Completing the square for a quartic single well

(a) A particle on the line has H = −d²/dx² + V with V = 2x⁴ + 2x² + x/4 (ħ²/2m = 1). E₀ is its lowest energy. Bound E₀ from below by factorizing H, and from above by a trial state.
(b) As in (a), with V = 2x⁴ + 2x² + 2x.

Bounds are rounded outwards (lower ones down, upper ones up). Gaps, and the percentages by which bounds miss, come from the rounded numbers as printed.

(a) For real W(x), integrating ‖ψ′ + Wψ‖² by parts gives H = A†A + U, with A = d/dx + W and U = V + W′ − W². As A†A ≥ 0, E₀ ≥ inf U, and a number lies under U if the difference can be written with no negative term.

With W = ax, U = 2x⁴ + (2 − a²)x² + x/4 + a, and inf U is largest near a = 1.71. For W = 5x/3,
  W′ = 5/3 and W² = 25x²/9
  U = 2x⁴ − 7x²/9 + x/4 + 5/3
  U − 22/15 = 2x⁴ − 7x²/9 + x/4 + 1/5 = 2(x² − 1/4)² + (2/9)(x + 9/16)² + 3/640 ≥ 0
so E₀ ≥ 22/15 > 1.466.

With W = bx + a, U = 2x⁴ + (2 − b²)x² + (1/4 − 2ab)x + b − a², and inf U is largest near a = 0.0706 and b = 1.77. For W = 5x/3 + 1/15,
  W′ = 5/3 and W² = 25x²/9 + 2x/9 + 1/225
  U = 2x⁴ − 7x²/9 + x/36 + 374/225
  U − 47/30 = 2x⁴ − 7x²/9 + x/36 + 43/450 = 2(x² − 1/5)² + (1/45)(x + 5/8)² + 11/1600 ≥ 0
so E₀ ≥ 47/30 > 1.566.

Upper bound. The mean energy of any trial state is at least E₀. Take ψ = φ = e^(−9x²/8), so that ψ′/φ = −9x/4. Averaging over the normalized φ², x is Gaussian with mean 0 and variance 2/9, so ⟨x⟩ = 0, ⟨x²⟩ = 2/9 and ⟨x⁴⟩ = 4/27. Then
  kinetic = ⟨81x²/16⟩ = 9/8
  potential = ⟨2x⁴ + 2x² + x/4⟩ = 8/27 + 4/9 = 20/27
and E₀ ≤ 9/8 + 20/27 = 403/216 < 1.866.

So 1.566 ≤ E₀ ≤ 1.866, a gap of 16% of the zero-point energy (1.86). Numerically (uncertified) E₀ ≈ 1.8491. On the same scale the lower bounds 1.466 and 1.566 miss it by 21% and 15%, and the upper by 0.91%. In the numerical state, and for the last W, ⟨A†A⟩ makes up 22% of E₀ − 47/30 and ⟨U − 47/30⟩ the other 78%.

(b) With W = ax, U = 2x⁴ + (2 − a²)x² + 2x + a, and inf U is largest near a = 1.35. For W = x,
  W′ = 1 and W² = x²
  U = 2x⁴ + x² + 2x + 1
  U − 3/8 = 2x⁴ + x² + 2x + 5/8 = (x + 1/2)²[2(x − 1/2)² + 2] ≥ 0
so E₀ ≥ 3/8 = 0.375.

With W = bx + a, U = 2x⁴ + (2 − b²)x² + (2 − 2ab)x + b − a², and inf U is largest near a = 0.541 and b = 1.85. For W = 15x/8 + 1/2,
  W′ = 15/8 and W² = 225x²/64 + 15x/8 + 1/4
  U = 2x⁴ − 97x²/64 + x/8 + 13/8
  U − 5/4 = 2x⁴ − 97x²/64 + x/8 + 3/8 = 2(x² − 2/5)² + (27/320)(x + 20/27)² + 47/5400 ≥ 0
so E₀ ≥ 5/4 = 1.25.

With W = kx² + bx + a, U = (2 − k²)x⁴ − 2bkx³ + (−2ak − b² + 2)x² + (−2ab + 2k + 2)x + b − a², and inf U is largest near a = 0.442, b = 1.72 and k = −0.400. For W = −x²/2 + 5x/3 + 5/12,
  W′ = 5/3 − x and W² = x⁴/4 − 5x³/3 + 85x²/36 + 25x/18 + 25/144
  U = 7x⁴/4 + 5x³/3 − 13x²/36 − 7x/18 + 215/144
  U − 11/8 = 7x⁴/4 + 5x³/3 − 13x²/36 − 7x/18 + 17/144 = (7/4)(x² + 10x/21 − 1/4)² + (1/45)(x + 5/8)² + 239x²/2520 ≥ 0
so E₀ ≥ 11/8 = 1.375.

Upper bound. Take ψ = φ = e^(−7(x + 1/4)²/6), so that ψ′/φ = −7x/3 − 7/12. Averaging over the normalized φ², x is Gaussian with mean −1/4 and variance 3/14, so ⟨x⟩ = −1/4, ⟨x²⟩ = 31/112 and ⟨x⁴⟩ = 2785/12544. Then
  kinetic = ⟨49x²/9 + 49x/18 + 49/144⟩ = 217/144 − 49/72 + 49/144 = 7/6
  potential = ⟨2x⁴ + 2x² + 2x⟩ = 2785/6272 + 31/56 − 1/2 = 3121/6272
and E₀ ≤ 7/6 + 3121/6272 = 31315/18816 < 1.665.

A more flexible state does better. Take ψ = (1 + 9x/20)φ with φ = e^(−(x + 1/2)²), so that ψ′/φ = −9x²/10 − 49x/20 − 11/20. Averaging over the normalized φ², x is Gaussian with mean −1/2 and variance 1/4, so ⟨x⟩ = −1/2, ⟨x²⟩ = 1/2, ⟨x³⟩ = −1/2, ⟨x⁴⟩ = 5/8, ⟨x⁵⟩ = −13/16 and ⟨x⁶⟩ = 19/16. Then
  norm = ⟨81x²/400 + 9x/10 + 1⟩ = 81/800 − 9/20 + 1 = 521/800
  kinetic = ⟨81x⁴/100 + 441x³/100 + 2797x²/400 + 539x/200 + 121/400⟩ = 81/160 − 441/200 + 2797/800 − 539/400 + 121/400 = 301/400
  potential = ⟨81x⁶/200 + 9x⁵/5 + 481x⁴/200 + 441x³/200 + 19x²/5 + 2x⟩ = 1539/3200 − 117/80 + 481/320 − 441/400 + 19/10 − 1 = 1021/3200
and E₀ ≤ (301/400 + 1021/3200)/(521/800) = 3429/2084 < 1.646.

So 1.375 ≤ E₀ ≤ 1.646, a gap of 13% of the zero-point energy (2.07). Numerically (uncertified) E₀ ≈ 1.6360. On the same scale the lower bounds 0.375, 1.250 and 1.375 miss it by 61%, 19% and 13%, and the upper bounds 1.665 and 1.646 by 1.4% and 0.48%. In the numerical state, and for the last W, ⟨A†A⟩ makes up 18% of E₀ − 11/8 and ⟨U − 11/8⟩ the other 82%.